Extended Bose–Hubbard model on the triangular bilayer at fixed chemical potential: moment bootstrap

Each site of the infinite triangular bilayer (one layer directly above the other) holds any number of bosons, n = b†b. A site has 6 in-plane bonds and 1 interlayer bond.
H = −Σ_in-plane (b_i†b_j + h.c.) − ½ Σ_interlayer (b_i†b_j + h.c.) + Σ_in-plane n_i n_j + ½ Σ_interlayer n_i n_j + 15 Σ n_i(n_i − 1) − 14 Σ n_i.
Bound e, the lowest energy per site over all particle numbers.

Bounds and proved ranges are rounded outwards (lower ends down, upper ends up). Gaps come from the rounded bounds.

For a first lower bound, dropping (b_i − b_j)†(b_i − b_j) ≥ 0 and n_i n_j ≥ 0 from every bond leaves 15n(n − 1) − (41/2)n on each site. For n = 0, 1, 2, … this convex function starts 0, −41/2, −11, 57/2, so e ≥ −41/2.

Trial states give the upper bounds −11.11 from a mean-field product with ⟨n⟩ = 0.93 and |⟨b⟩| = 0.57; −11.21 from a product of clusters of 4 sites.

The bootstrap works with the moments of a large periodic lattice's ground state, which stays a ground state when averaged over the space group, complex conjugation and the global phase. Let 1 be a neighbour of site 0 across an in-plane bond and 2 be a neighbour across an interlayer bond, and average over the choices. Then
e = −14⟨n⟩ + 15⟨b†²b²⟩ − 6⟨b₀†b₁⟩ − ½⟨b₀†b₂⟩ + 3⟨n₀n₁⟩ + ¼⟨n₀n₂⟩.
Minimizing this under constraints that the ground state obeys gives a lower bound. For any operators O, the matrix ⟨O†O′⟩ is positive (positivity), and ⟨[H, O]⟩ = 0 (stationarity). As no O can lower the energy, the matrix G(O, O′) = ½⟨O†[H, O′] + O′†[H, O]⟩ is positive too (stability). For example,
G(b, b) = 14⟨n⟩ − 30⟨b†²b²⟩ + 6⟨b₀†b₁⟩ + ½⟨b₀†b₂⟩ − 6⟨n₀n₁⟩ − ½⟨n₀n₂⟩
G(b†, b†) = −14 + (105/2)⟨n⟩ + 30⟨b†²b²⟩ − 6⟨b₀†b₁⟩ − ½⟨b₀†b₂⟩ + 6⟨n₀n₁⟩ + ½⟨n₀n₂⟩
G(n, n) = 6⟨b₀†b₁⟩ + ½⟨b₀†b₂⟩
G(b², b²) = −2⟨b†²b²⟩ − 60⟨b†³b³⟩ + 12⟨b₀†²b₀b₁⟩ + ⟨b₀†²b₀b₂⟩ − 12⟨b₀†²b₁†b₀²b₁⟩ − ⟨b₀†²b₂†b₀²b₂⟩
G(b†b², b†b²) = −16⟨b†²b²⟩ − 76⟨b†³b³⟩ − 30⟨b†⁴b⁴⟩ + 12⟨b₀†²b₀b₁⟩ + ⟨b₀†²b₀b₂⟩ − 6⟨b₀†²b₁†b₀²b₁⟩ − ½⟨b₀†²b₂†b₀²b₂⟩ + 6⟨b₀†³b₀²b₁⟩ + ½⟨b₀†³b₀²b₂⟩ − 6⟨b₀†³b₁†b₀³b₁⟩ − ½⟨b₀†³b₂†b₀³b₂⟩
G(b†², b†²) = 4 + 394⟨n⟩ + 362⟨b†²b²⟩ + 60⟨b†³b³⟩ − 24⟨b₀†b₁⟩ − 2⟨b₀†b₂⟩ + 48⟨n₀n₁⟩ + 4⟨n₀n₂⟩ − 12⟨b₀†²b₀b₁⟩ − ⟨b₀†²b₀b₂⟩ + 12⟨b₀†²b₁†b₀²b₁⟩ + ⟨b₀†²b₂†b₀²b₂⟩
G(b, b†b²) = −16⟨b†²b²⟩ − 30⟨b†³b³⟩ + 6⟨b₀†²b₀b₁⟩ + ½⟨b₀†²b₀b₂⟩ − 6⟨b₀†²b₁†b₀²b₁⟩ − ½⟨b₀†²b₂†b₀²b₂⟩

The first rung is positivity for the operators 1, b₀², b₀³, and b, b† and n on site 0 and its 7 neighbours. Later rungs add stationarity and stability, which grow with the moments in use, and these groups of operators with their adjoints (not counting any that the first rung has):
hops (14 operators): b_i†b_j, n_j on bonds at site 0
far (36 operators): b within two steps
cubics (72 operators): b_i, n_i b_i, n_i b_j, b_i†b_j² on the hops' bonds
pairs (29 operators): b_i², b_i b_j there
quartics (43 operators): b_i†²b_i², b_i†²b_i b_j, n_i n_j there
integers: ⟨O†(n₀ − m)(n₀ − m − 1)O′⟩ is positive, for m = 0…3 and O of degree 2 or less
Each dual certificate is checked in interval arithmetic. Its residual is controlled by a priori bounds ⟨b†ᵏbᵏ⟩ ≤ 1.7, 1.2, 0.40, 0.23, … for k = 1, 2, …, which follow from G(bᵏ, bᵏ) ≥ 0.

Each row keeps the earlier constraints. Where there was a choice, the first column shows the gap that each candidate would leave, and the best was taken. Gaps to −11.21 are relative to the size of the best trial state's hopping energy, which is 2.17.
gap if added | added | moments | largest matrix | e ≥ | gap | seconds (other candidates excluded)
– | first rung | 13 | 9 | −17.26 | 279% | 0.03
– | stationarity and stability | 40 | 9 | −17.26 | 279% | 0.02
hops 74%, far 279%, cubics 53%, pairs 279%, quartics 279%, integers 278% | cubics | 117 | 44 | −12.35 | 53% | 0.08
hops 39%, far 48%, pairs 48%, quartics 42%, integers 53% | hops | 226 | 44 | −12.05 | 39% | 0.2
far 35%, pairs 37%, quartics 34%, integers 33% | integers | 324 | 44 | −11.93 | 33% | 0.4
far 28%, pairs 32%, quartics 30% | far | 446 | 62 | −11.81 | 28% | 0.9
pairs 28%, quartics 24% | quartics | 1898 | 66 | −11.72 | 24% | 18
– | pairs | 1899 | 66 | −11.71 | 23% | 20
The last rung has 84 stationarity equations. Its gap is 56% without stability, 33% without cubics, 29% without far, 28% without hops, 28% without quartics, 25% without integers, 24% without pairs and still 23% without stationarity.

Some optimal moments of the first and last rungs follow. They are uncertified, and quantities at an optimum use their unrounded values. Extremizing a moment on the last rung, with the energy held below the best trial state's, proves a range for it. A dash marks a first-rung moment that isn't in e, or a range that wasn't calculated.
moment | first rung | last rung | proved range
⟨n⟩ | 1.00 | 0.95 | 0.84 to 1.03
⟨b†²b²⟩ | 0.00 | 0.09 | 0.02 to 0.15
⟨b₀†b₁⟩ | 1.00 | 0.41 | 0.13 to 0.50
⟨b₀†b₂⟩ | 1.000 | 0.366 | –
⟨n₀n₁⟩ | 1.000 | 0.878 | –
⟨b†³b³⟩ | – | 0.003 | –
At the last optimum, G(b, b†b²)² ≤ G(b, b) G(b†b², b†b²) reads 0.729² ≤ 7.50 × 0.475. The bounds leave open whether the density is exactly 1. In all, −11.71 ≤ e ≤ −11.21. Fitted to the last rung's moments, the operator A ≈ b₀ + 5.37n₀b₀ − 0.52 Σ_in-plane b_j − 0.35 Σ_interlayer b_j + 0.096n₀ Σ_in-plane b_j + 0.082n₀ Σ_interlayer b_j − 0.059 Σ_in-plane n_j b_j − 0.35 Σ_interlayer n_j b_j has ⟨A†A⟩ = 0.011 before rounding, against 0.95 for its first term alone, so its square is a nearly tight constraint.

With stationarity, stability, cubics, hops and integers added, at other chemical potentials:
coefficient of Σ n | e ≥ | trial state's e | ⟨n⟩
1 | −1.29 | −0.97 | 0.24 to 0.49
−13/2 | −5.56 | −4.96 | 0.56 to 0.89
−43/2 | −19.39 | −18.66 | 0.93 to 1.16
−29 | −28.00 | −27.13 | 1.06 to 1.42